CF₃ torsion in 3-(trifluoromethyl)pyrrole: the A–E splitting

The CF₃ group of 3-(trifluoromethyl)pyrrole (SMILES FC(F)(F)c1cc[nH]c1) turns about its C–C bond. In cm⁻¹, on 2π-periodic functions,

H = −0.49 d²/dφ² + V, V = 202(1 − cos 3φ)/2 − 30(1 − cos 6φ)/2.

V was fitted to MP2/def2-TZVP energies along a relaxed scan, and F = 0.49 comes from the reduced moment of inertia; the rounded numbers define H.

H mixes the waves exp(imφ) only within a class of m modulo 3. Let E_A and E_E be the lowest levels for m ≡ 0 and m ≡ 1, and bound δ = E_E − E_A. All claims are about this model, not about experiment.

Bounds, including derived ones, are rounded outwards (lower ones down, upper ones up). Widths, ratios and the difference of two Ritz values come from the printed numbers.

With c = cos 3φ, V = 71 − 101c + 30c² ≥ 0. The positive function exp(bc) has local energy Hψ/ψ = V + 4.41(bc − b²(1 − c²)). At b = 2.2 that is 49.6556 − 91.298c + 51.3444c², least at c = 0.889, so by Barta's inequality both levels are at least 9.07.

In plane waves the diagonal is 0.49m² + 86, and m is coupled to m ± 3 by −50.5 and to m ± 6 by 7.5. For E_E keep the 7 waves m = −8, −5, −2, 1, 4, 7, 10, whose diagonal entries are 117.36, 98.25, 87.96, 86.49, 93.84, 110.01, 135. The lowest eigenvector of this block is about (0.119, 0.333, 0.550, 0.593, 0.423, 0.197, 0.054), and gives E_E ≤ 10.296.

Since V ≥ 0 and E_E ≤ 10.3, on the omitted waves H − E_E is at least the diagonal matrix 0.49m² − 10.3, which is 48.99 at m = −11, 72.51 at m = 13, 85.74 at m = −14 and 115.14 at m = 16, and larger beyond. Eliminating them (a Schur complement) therefore takes at most Σₘ H_am H_mb/(0.49m² − 10.3) from the block, as a matrix in a and b. The corners lose 50.5²/48.99 + 7.5²/85.74 = 52.713 at m = −8 and 50.5²/72.51 + 7.5²/115.14 = 35.660 at m = 10; the off-diagonal entries beside them lose −7.73 and −5.22, and the diagonal loses 1.15 at m = −5 and 0.776 at m = 7. With 9.668 subtracted from its diagonal, the lowered block has the positive pivots 54.98, 54.16, 40.44, 27.22, 17.10, 9.235, 0.046. So E_E ≥ 9.668.

Keeping more waves of least |m| in each class gives (fewer than 3 do not bound δ, and are left out):

waves | E_A | E_E | δ | width/final δ | time
3 | ≤ 20.3 | ≤ 20.8 | no bound | – | 2 ms
5 | [−7, 12] | [−42, 12] | [−54, 19] | 1.4×10¹⁰ | 20 ms
7 | [9.961, 10.249] | [9.668, 10.296] | [−0.59, 0.34] | 1.8×10⁸ | 30 ms
9 | [10.1667, 10.1683] | [10.1638, 10.1702] | [−0.0045, 0.0035] | 1600000 | 50 ms
11 | [10.167608, 10.167686] | [10.167617, 10.167672] | [−7×10⁻⁵, 7×10⁻⁵] | 28000 | 80 ms
13 | [10.1676318, 10.1676388] | [10.167630, 10.167642] | [−0.9×10⁻⁵, 1.1×10⁻⁵] | 3900 | 100 ms
15 | [10.167633999, 10.167634035] | [10.16763396, 10.16763413] | [−0.8×10⁻⁷, 1.4×10⁻⁷] | 43 | 100 ms
17 | [10.16763400957, 10.16763401053] | [10.16763401470, 10.16763401534] | [4.1×10⁻⁹, 5.8×10⁻⁹] | 0.34 | 100 ms
19 | [10.167634009730, 10.167634009770] | [10.167634014788, 10.167634014874] | [5.01×10⁻⁹, 5.15×10⁻⁹] | 0.028 | 200 ms
21 | [10.167634009737676, 10.167634009737694] | [10.16763401480341, 10.16763401480376] | [5.06571×10⁻⁹, 5.06609×10⁻⁹] | 7.5×10⁻⁵ | 200 ms

With 3 waves the omitted floor, 17.64 at |m| = 6, is not above the rounded upper bound 20.3, so E_A has no Schur bound. Barta's bound misses E_A by 1.1, or 2.2×10⁸ times δ, and the Schur bound overtakes it with 7 waves. The two levels' brackets separate with 17 waves. The difference of two Ritz values is no bound: with 15 waves it is 9.5×10⁻⁸. For 3-(trifluoromethyl)pyrrole the splitting is 151.86 to 151.88 Hz, 1.03×10⁻⁸ of the free rotor's value 0.49 cm⁻¹.

Changing one thing at a time:

change | waves | E_A | δ | lower end/5.06571×10⁻⁹
cos 6φ term dropped | 25 | [14.642, 14.643] | [6.28822×10⁻¹⁰, 6.28824×10⁻¹⁰] | 0.124
coefficient 202 lowered to 170 | 21 | [8.4772, 8.4773] | [4.729×10⁻⁸, 4.730×10⁻⁸] | 9.34
coefficient 202 raised to 230 | 23 | [11.478, 11.479] | [8.264×10⁻¹⁰, 8.265×10⁻¹⁰] | 0.163

Without the term in cos 6φ H is Mathieu's operator with q = 202/4.41 ≈ 45.8050. The deep-well formula 26.46·√(2/π)·q^(3/4)·exp(−4√q) gives 6.503×10⁻¹⁰, which is 1.03 times the certified 6.28822×10⁻¹⁰.

Gaps and ratios use the printed bounds unless stated. Intermediate decimals and uncertified values are each rounded from full precision. The final splitting is the row with 21 waves.